A two-dimensional acceptor with heavy–light hole mixing

In effective atomic units H = ½p² + 0.3[(p_x² − p_y²)σ_x + 2p_xp_yσ_y] − 0.1σ_z − 1/r, with Pauli matrices σ for the two hole subbands. Enclose E, the second level with F_z = L_z + σ_z = 2, in the 2D continuum.

Bounds are rounded outwards (lower ones down, upper ones up), and each ε up to which W ≥ 0 is proved is rounded down. Gaps and percentages come from the printed numbers.

The bands' inverse masses are 0.4 and 1.6. At p = 0 the states σ_z = 1, −1 have energies −0.1 and 0.1, so the lowest edge is E₀ = −0.1. The kinetic energy is ½p·Gp for a 4×4 matrix G, whose symmetric choice has eigenvalues −0.2, 1 (×2) and 2.2. The momenta commute, so 0.6iε_abσ_z can be added to G_ab for free, which makes them 0.4 (×3) and 2.8.

The kinetic energy is at least 0.2p², and the sector's second Coulomb level has n = 5/2, so E ≥ −1/(2·0.4·2.5²) − 0.1 ≥ −0.3000.

To prove E ≥ ε, show that H − ε has at most one negative eigenvalue. For a share t of the kinetic energy, write H − ε = [t(p² + λ²)/2 − 1/r] + W. The bracket is diagonal in the Sturmians, which are Coulomb functions with the common exponent λ and ⟨1/r⟩ = 1. Its entries are tλn − 1, with n = radial nodes + |m| + ½, so only the first few are negative. W is a sum of squares ‖Xψ‖². Projecting each Xψ on a few Sturmians can only lower it, and leaves a finite matrix (Bazley–Fox).

Take t = 0.39, λ = 0.87 and ε = −0.2476, so that W = ½p·(G − 0.39)p + diag(0.0000045, 0.2000045). Drop the last term, which is positive. Let c₁ to c₈ be ψ's coefficients on (n, m, spin) = (3/2, 1, ↑), (5/2, 1, ↑), (7/2, 1, ↑), (7/2, 3, ↓), (9/2, 1, ↑), (9/2, 3, ↓), (11/2, 1, ↑), (11/2, 3, ↓). The bracket is nonnegative on all others, and on these it gives
  −0.49105c₁² − 0.15175c₂² + 0.18755c₃² + 0.18755c₄² + 0.52685c₅² + 0.52685c₆² + 0.86615c₇² + 0.86615c₈².
Projected on n ≤ 9/2, the term in p·(G − t)p adds
  0.38675(c₁ + 0.51000c₂ − 0.16668c₃ − 1.4939c₄ − 0.27667c₅ − 0.72595c₆ − 0.15060c₇ − 0.32265c₈)²
  + 0.46879(c₂ + 0.47366c₃ + 0.12029c₄ − 0.54249c₅ − 1.4234c₆ − 0.29530c₇ − 0.63264c₈)²
  + 0.44436(c₃ + (4√15/61)c₄ + 0.011043c₅ + 0.0041055c₆ − 0.62344c₇ − 1.3357c₈)²
  + 0.029355(c₄ + 0.29084c₆ − 0.043563c₈)²
  + 0.011349(c₅ + 0.37177c₆ + (√6/3)c₇ + 0.74354c₈)²
  + 0.026559(c₆ + (1/2)c₈)²
  + 0.0021750(c₇)²
  + 0.019361(c₈)².
The sum has the diagonal −0.104, 0.418, 0.748, 1.12, 0.706, 1.71, 1.10, 1.92. Eliminating c₈ down to c₁ gives the pivots 1.92, 0.977, 1.55, 0.588, 1.03, 0.397, 0.0024, −0.566. With only one negative pivot, E ≥ −0.2476.

Now every square is projected on n ≤ N + 1. The upper bound is Rayleigh–Ritz's on n ≤ N, with its own λ, and both are checked in interval arithmetic.
N | functions | λ | t | lower | upper | gap/binding | seconds, given λ
5/2 | 2 | 0.85 | 0.39 | −0.251 | −0.180 | 0.59 | 0.02
7/2 | 4 | 0.8 | 0.39 | −0.232 | −0.185 | 0.39 | 0.02
11/2 | 8 | 0.8 | 0.38 | −0.2217 | −0.2161 | 0.047 | 0.02
15/2 | 12 | 0.8 | 0.37 | −0.22016 | −0.21891 | 0.010 | 0.02
21/2 | 18 | 1.2 | 0.16 | −0.21951 | −0.219304 | 0.0017 | 0.02
29/2 | 26 | 1.5 | 0.1 | −0.219382 | −0.2193466 | 3.0e-4 | 0.03
41/2 | 38 | 2 | 0.059 | −0.2193609 | −0.2193555 | 4.5e-5 | 0.03
57/2 | 54 | 2 | 0.059 | −0.21935718 | −0.21935643 | 6.3e-6 | 0.04
81/2 | 78 | 3 | 0.026 | −0.219356599 | −0.219356524 | 6.3e-7 | 0.06
The binding energy obeys 0.119356524 ≤ E₀ − E ≤ 0.119356599, and relative gaps use its lower end. The earlier lower bounds fall short of the best upper one by 68% (heaviest mass) and 24% (the worked projection).

At N = 41/2 and λ = 2, a small t leaves more Sturmians with tλn < 1, and a large t makes W ≥ 0 fail sooner:
t | 1/(tλ) | W ≥ 0 is proved up to ε = | lower
0.006 | 83.3 | −0.1120 | none found
0.01 | 50.0 | −0.1200 | none found
0.03 | 16.7 | −0.1600 | −0.2193619
0.059 | 8.47 | −0.2180 | −0.2193609
0.11 | 4.55 | −0.3200 | −0.321

The best Ritz function's moments (uncertified) are ⟨1/r⟩ ≈ 0.265, ⟨r⟩ ≈ 5.62, ⟨p²⟩ ≈ 0.526 and ⟨σ_z⟩ ≈ 0.867. The weights of abs(m) = 1 and 3 are 0.9337 and 0.0663.

Other levels, bounded the same way:
sector | level | lower | upper | level − E ≥ | ≤
F_z = 1 | 1 | −2.96318 | −2.96272 | −2.74383 | −2.74336
F_z = 0 | 1 | −0.56699 | −0.56697 | −0.34764 | −0.34761
F_z = −1 | 1 | −2.80690 | −2.80636 | −2.58755 | −2.58700
F_z = 2 | 1 | −0.41523 | −0.41522 | −0.19588 | −0.19586

Varying the coefficient of −σ_z:
coefficient of −σ_z | E₀ | binding at least | at most
0 | 0 | 0.13960 | 0.13961
0.05 | −0.05 | 0.12717 | 0.12718
0.1 | −0.1 | 0.11935 | 0.11936
0.2 | −0.2 | 0.10897 | 0.10899
0.4 | −0.4 | 0.09793 | 0.09795